Lower bounds from spin-reflection positivity for a six-site cluster with seven bonds in the attractive Hubbard model

The six sites have one orbital each, and the seven bonds are 1–2–3–4–5, 2–5, 2–6 and 4–6. The Hamiltonian is H = −t Σ hᵢⱼ + U Σ nᵢ↑nᵢ↓, where hᵢⱼ = Σσ (c†ᵢσ cⱼσ + h.c.) hops along a bond. Here t = 1 and U = −2, so energies are in units of t.

E(N) is the lowest energy of this finite lattice model with N electrons. We certify E(4) and its even neighbours.

Bounds are rounded outwards (lower ones down, upper ones up), unless marked ≈. Differences and percentages come from the printed numbers, and errors marked < are rounded up.

Every multiplet of 4 electrons has a state with two of each spin. Its amplitudes form a 15×15 matrix W, indexed by the up and down occupations a and b. H acts as L(W) = TW + WT + D∘W, where T is the one-body operator for two spinless fermions, ∘ multiplies entries and D(a, b) = −2a·b. So D is minus a Gram matrix.

Replacing a Hermitian W by |W| can't raise that term and changes no other, so some lowest state has W₀ ⪰ 0 (Lieb). If W ≻ 0 and L(W) ⪰ eW, then E(4) tr(W₀W) = tr(W₀L(W)) ≥ e tr(W₀W). This matrix form of Barta's bound needs only 15×15 factorizations for 225 amplitudes. The one-electron levels are ±2.558, ±0.677 and 0 (twice). W = 1 has L(W) = 2T − 4, so the lowest two give e ≈ 2×(−3.235) − 4 = −10.470. The best determinant found gives −8.25222 and a converged Lanczos vector −8.50763. Errors below are measured from the latter, as shares of the correlation energy between the two, 0.25541.

The matrix exp(−βT) is a number-projected BCS state, and multiplying its entries by exp(−gD), a Gutzwiller factor, keeps it positive. With tr W² = 1 and δ = 10⁻⁷ added to the diagonal, the largest e and the Rayleigh quotient bracket E(4) (a dash is below −100):

β | g = 0 | g = 0.05 | g = 0.1 | g = 0.2 | g = 0.3
0.3 | [−9.24, −7.1] | [−9.31, −7.0] | [−9.38, −6.8] | [−9.6, −6.4] | [−9.7, −6.1]
0.5 | [−9.14, −7.91] | [−8.96, −7.81] | [−9.02, −7.68] | [−9.18, −7.3] | [−9.34, −6.9]
0.7 | [−21, −8.13] | [−9.9, −8.11] | [−8.83, −8.05] | [−8.97, −7.82] | [−9.15, −7.4]
1.5 | [–, −8.17] | [−23, −8.28] | [−11.3, −8.34] | [−8.70, −8.32] | [−8.90, −8.13]
3 | [–, −8.15] | [−32, −8.29] | [−16.1, −8.38] | [−10.8, −8.442] | [−9.7, −8.31]
10 | [–, −8.13] | [−42, −8.27] | [−23, −8.37] | [−16.3, −8.444] | [−17.9, −8.34]

The best lower bound here, at β = 1.5 and g = 0.2, errs by 75%, and the best upper bound, at β = 10 and g = 0.2, by 25%. The latter state's own lower bound is worse than that of W = 1. Lanczos vectors grown from W = 1 needn't be positive, so δ is tuned for their lower bounds.

steps | least eigenvalue of W | δ | E(4) ≥ | error | E(4) ≤ | error
4 | −0.004 | 0.03 | −8.77 | 103% | −8.167 | 133%
8 | −0.002 | 0.03 | −8.66 | 60% | −8.5028 | 1.9%
12 | 0.004 | 3×10⁻⁴ | −8.5169 | 3.6% | −8.50763 | <0.004%
16 | 0.004 | 3×10⁻⁵ | −8.50806 | 0.17% | −8.50763 | <0.004%

After 29 Lanczos steps, W's eigenvalues begin 0.959, 0.234, 0.086, 0.084 and 0.084. With δ = 10⁻⁷ it proves −8.50765 ≤ E(4) ≤ −8.50763, in <0.01 s. Other sectors go the same way.

N | size of W | free electrons | E(N) ≥ | E(N) ≤ | E(N) − E(N − 2)
2 | 6 | −5.116 | −5.6515 | −5.6514 | –
4 | 15 | −6.470 | −8.5077 | −8.5076 | [−2.8563, −2.8561]
6 | 20 | −6.470 | −10.5077 | −10.5076 | [−2.0001, −1.9999]
8 | 15 | −6.470 | −12.5077 | −12.5076 | [−2.0001, −1.9999]

So at N = 4 the next pair costs 0.8560 to 0.8564 more than the last, against 1.354 for free electrons.